Ising network of seven spins with a staggered mode

With Pauli matrices X, Y, Z, and no cut-off on the quanta, whose energy is the unit,
H = h + a†a + gV(a + a†), g = 0.3,
h = 0.25(X₁ + X₂ + X₃ + X₄ + X₅ + X₆ + X₇) − 0.25(Z₁Z₂ + Z₂Z₃ + Z₂Z₇ + Z₃Z₄ + Z₄Z₅ + Z₄Z₆ + Z₆Z₇),
V = Z₁ − Z₂ + Z₃ − Z₄ + Z₅ − Z₆ + Z₇.
Enclose the lowest energy E.

Bounds are rounded outwards (lower ones down, upper ones up). Gaps come from the printed numbers.

h has the lowest level −2.279. With |A|² = A†A, dropping |a + gV|² leaves h − 0.09V² ≥ −3.503, where
V² = 7 − 2(Z₁Z₂ − Z₁Z₃ + Z₁Z₄ − Z₁Z₅ + Z₁Z₆ − Z₁Z₇ + Z₂Z₃ − Z₂Z₄ + Z₂Z₅ − Z₂Z₆ + Z₂Z₇ + Z₃Z₄ − Z₃Z₅ + Z₃Z₆ − Z₃Z₇ + Z₄Z₅ − Z₄Z₆ + Z₄Z₇ + Z₅Z₆ − Z₅Z₇ + Z₆Z₇).
The bound ignores the commutators
C = [h, V] = −0.5i(Y₁ − Y₂ + Y₃ − Y₄ + Y₅ − Y₆ + Y₇),
D = [V, C] = −X₁ − X₂ − X₃ − X₄ − X₅ − X₆ − X₇,
C†C = 1.75 − 0.5(Y₁Y₂ − Y₁Y₃ + Y₁Y₄ − Y₁Y₅ + Y₁Y₆ − Y₁Y₇ + Y₂Y₃ − Y₂Y₄ + Y₂Y₅ − Y₂Y₆ + Y₂Y₇ + Y₃Y₄ − Y₃Y₅ + Y₃Y₆ − Y₃Y₇ + Y₄Y₅ − Y₄Y₆ + Y₄Y₇ + Y₅Y₆ − Y₅Y₇ + Y₆Y₇).

Eigenstates have ⟨[H, Va]⟩ = ⟨(C − V)a − gV²⟩ = 0. Adding cg times this and its adjoint turns the square into |a + g(1 − c)V − gcC|², and leaves h − g²[(1 + c²)V² − c(1 − c)D + c²C†C]. Its lowest level, a lower bound on E for any c, is at least −3.501 at c = 0.01, −3.500 at 0.02, −3.500 at 0.03, −3.501 at 0.05 and −3.521 at 0.1 (near the best of eleven values tried, 50 ms in all). For c = 0.03 the operator is
h − 0.090081V² + 0.002619D − 0.000081C†C = −0.63070875 + 0.247381(X₁ + X₂ + X₃ + X₄ + X₅ + X₆ + X₇) + 0.0000405(Y₁Y₂ − Y₁Y₃ + Y₁Y₄ − Y₁Y₅ + Y₁Y₆ − Y₁Y₇ + Y₂Y₃ − Y₂Y₄ + Y₂Y₅ − Y₂Y₆ + Y₂Y₇ + Y₃Y₄ − Y₃Y₅ + Y₃Y₆ − Y₃Y₇ + Y₄Y₅ − Y₄Y₆ + Y₄Y₇ + Y₅Y₆ − Y₅Y₇ + Y₆Y₇) − 0.069838(Z₁Z₂ + Z₂Z₃ + Z₂Z₇ + Z₃Z₄ + Z₄Z₅ + Z₆Z₇) − 0.180162(Z₁Z₃ − Z₁Z₄ + Z₁Z₅ − Z₁Z₆ + Z₁Z₇ + Z₂Z₄ − Z₂Z₅ + Z₂Z₆ + Z₃Z₅ − Z₃Z₆ + Z₃Z₇ − Z₄Z₇ − Z₅Z₆ + Z₅Z₇) − 0.430162Z₄Z₆.

The adiabatic bound works with the coordinate q = (a + a†)/2 instead. The zero-point energy of an oscillator of frequency κ gives a†a ≥ (1 − κ²)q² − (1 − κ)/2, and what is left can be minimized at each q. The lowest level of h + 0.6qV is concave in q, so it lies above its chords, and its slope is at most 4.2 in size. At q = 0, ±0.4, …, ±2.8 it is at least −2.279, −2.496, −3.25, −4.429, −5.858, −7.421, −9.038, −10.679. With κ = 0.05 the worst piece is 0.394 − 3.9075q + 0.9975q² − 0.475, at q ≈ 1.959, so E ≥ −3.908. A finer and wider grid gives −3.906 at κ = 0.05, and a coherent state at q = 2 gives E ≤ −3.420.

Ritz gives −2.430 with 1 quantum, −2.574 with 2, −2.972 with 4, −3.390 with 8 and −3.449803 with 16. From below, E ≥ x if every 128×128 pivot Fₙ = h + n − x − (n + 1)g²VFₙ₊₁⁻¹V is positive, where a completed square shows Fₙ ≥ n/2 for large n. With that and Ritz at 29 quanta, E is in [−3.4498202, −3.4498201] (0.5 s). Relative to the shift from h's level (≈ 1.17) the gaps are 4.5% (square), 4.3% (commutator) and 39% (adiabatic).

uncertified means | h | V² | D | C†C
lowest level at c = 0 | 0.25 | 41.70 | 2.78 | 1.43
at c = 0.03 | 0.27 | 41.89 | 2.74 | 1.45
Ritz state, with ⟨a†a⟩ ≈ 3.9 | 0.45 | 43.55 | 2.30 | 1.78

As g varies, with the lower bounds on the left:
g | square | commutator (c) | adiabatic (κ) | E | coherent state
0.075 | −2.294 | −2.291 (0.25) | −2.307 (0.95) | [−2.287, −2.286] | −2.278
0.15 | −2.344 | −2.331 (0.25) | −2.405 (0.75) | [−2.315, −2.314] | −2.278
0.225 | −2.482 | −2.457 (0.2) | −2.608 (0.35) | [−2.394, −2.393] | −2.279
0.3 | −3.503 | −3.500 (0.03) | −3.906 (0.05) | [−3.450, −3.449] | −3.420
0.45 | −8.780 | −8.779 (0.01) | −9.262 (0.05) | [−8.765, −8.764] | −8.761
0.6 | −16.446 | −16.446 (0) | −16.937 (0) | [−16.438, −16.437] | −16.433